One electron on the bare nuclei of C₃H₁₀Si (SMILES CCC[SiH3])

The 14 nuclei of C₃H₁₀Si are fixed by this idealized Z-matrix, in bohr and degrees:
C1
C2 C1 2.9
C3 C2 2.9 C1 111
Si4 C3 3.55 C2 115 C1 180
H5 C1 2.05 C2 111 C3 60
H6 C1 2.05 C2 111 C3 −60
H7 C1 2.05 C2 110 C3 180
H8 C2 2.05 C1 109 H5 −60
H9 C2 2.05 C1 109 H5 180
H10 C3 2.05 C2 109 C1 60
H11 C3 2.05 C2 109 C1 −60
H12 Si4 2.8 C3 110 C2 −60
H13 Si4 2.8 C3 110 C2 60
H14 Si4 2.8 C3 110 C2 180
One nonrelativistic electron in ℝ³ has H = −½Δ − Σ Zᵢ/rᵢ in atomic units. We enclose the deepest levels of this ion, C₃H₁₀Si⁴¹⁺.

Bounds are rounded outwards (lower ones down, upper ones up). Percentages come from the printed numbers.

Near a nucleus Z, the other 13 attract by Φ + U₁ + U₂ + …, where the multipole Uₗ has the angular mean square (Mₗrˡ)²/(2l+1), so M₁ is the field. Its 1s level should be near e = −Z²/2 − Φ. Distances are shown rounded, but all sums use them unrounded.
Si4: Φ = 6/8.04 + 6/5.45 + 6/3.55 + 2×1/8.62 + 1/9.53 + 2×1/5.79 + 2×1/4.59 + 3×1/2.8 ≈ 5.727, so e ≈ −103.727. The fields, 0.48 from C3, 0.20 from C2, 0.13 from H12, 0.13 from H13 and 9 more, combine to M₁ = 0.790; M₂ = 0.150 and M₃ = 0.071.

Cutting space into disjoint balls and their exterior, with Neumann conditions, lowers every level. For a nucleus alone in a ball of radius d, the slopes of hydrogen's regular s and p solutions at Zd give floors, in units of Z²: Si (d = 1) has its first two levels above −0.501×196 and −0.127×196; C (d = 0.7) has no level under −0.522×36; H (d = 0.6) has no level under −2.557. In Si4's ball the others attract by at most Σ Z/(distance − 1) ≈ 6/7.04 + 6/4.45 + 6/2.55 + 2×1/7.62 + 1/8.53 + 2×1/4.79 + 2×1/3.59 + 3×1/1.8, which rounds up to 7.6. The exterior's potential is harmonic, so it is lowest on some ball's surface. For each ball, here are that attraction, the floors under its first two levels, and the floor under the potential on its surface.
ball | others | first | second | surface
C1 | 9.8 | −28.6 | – | −18.4
C2 | 11.9 | −30.7 | – | −20.5
C3 | 12.5 | −31.3 | – | −21.1
Si4 | 7.6 | −105.8 | −32.5 | −21.6
H10 (the worst H) | 12.7 | −15.3 | – | −14.4
So at most one level lies under ρ = −32.5, set by Si4's second level, and the ground energy is at least −105.8, against −882 for the united atom. The balls tried give no ρ a full hartree above the 1s levels of C, so those aren't enclosed.

With that count, Temple's lower bound lies about σ²/(−32.5 − e) under the energy of a trial function with variance σ². A plain 1s has σ² ≈ M₁²/Z² + 9M₂²/2Z⁴ + 45M₃²/Z⁶. The factor 1 + Σ Uₗ(1/(lZ²) + r/((l+1)Z)), over l ≤ L, cancels those multipoles and gains about 9M₁²/4Z⁴ + 15M₂²/2Z⁶ + 525M₃²/8Z⁸.
Si4: σ² ≈ 0.790²/196 + 0.150²/8537 + 0.071²/167323 ≈ 0.0032, and with every remainder bounded it is at most 0.0032, costing 0.0032/71.2 = 4.5×10⁻⁵. Polarizing gains 3.7×10⁻⁵ + 2.2×10⁻⁸ + 2.2×10⁻¹⁰, and leaves σ² ≤ 2.9×10⁻⁶, 4.2×10⁻⁸, 9.9×10⁻⁹ for L = 1, 2, 3.

Temple's and Ritz's bounds take 0.1 s of interval arithmetic. The table has the level's enclosure without polarization, its widths before rounding as L grows, and the best enclosure.
level | near | L=0 | widths at L=1, 2, 3 | best | width/Φ
1 | Si4 | [−103.726817, −103.726771] | 4×10⁻⁸, 6×10⁻¹⁰, 1×10⁻¹⁰ | [−103.726808282, −103.726808280] | 3×10⁻⁸%

To more digits Si4's e is in [−103.7267717, −103.7267716], so level 1 lies between 3.65×10⁻⁵ and 3.67×10⁻⁵ below it. The balls' −105.8 was 2.0% too low.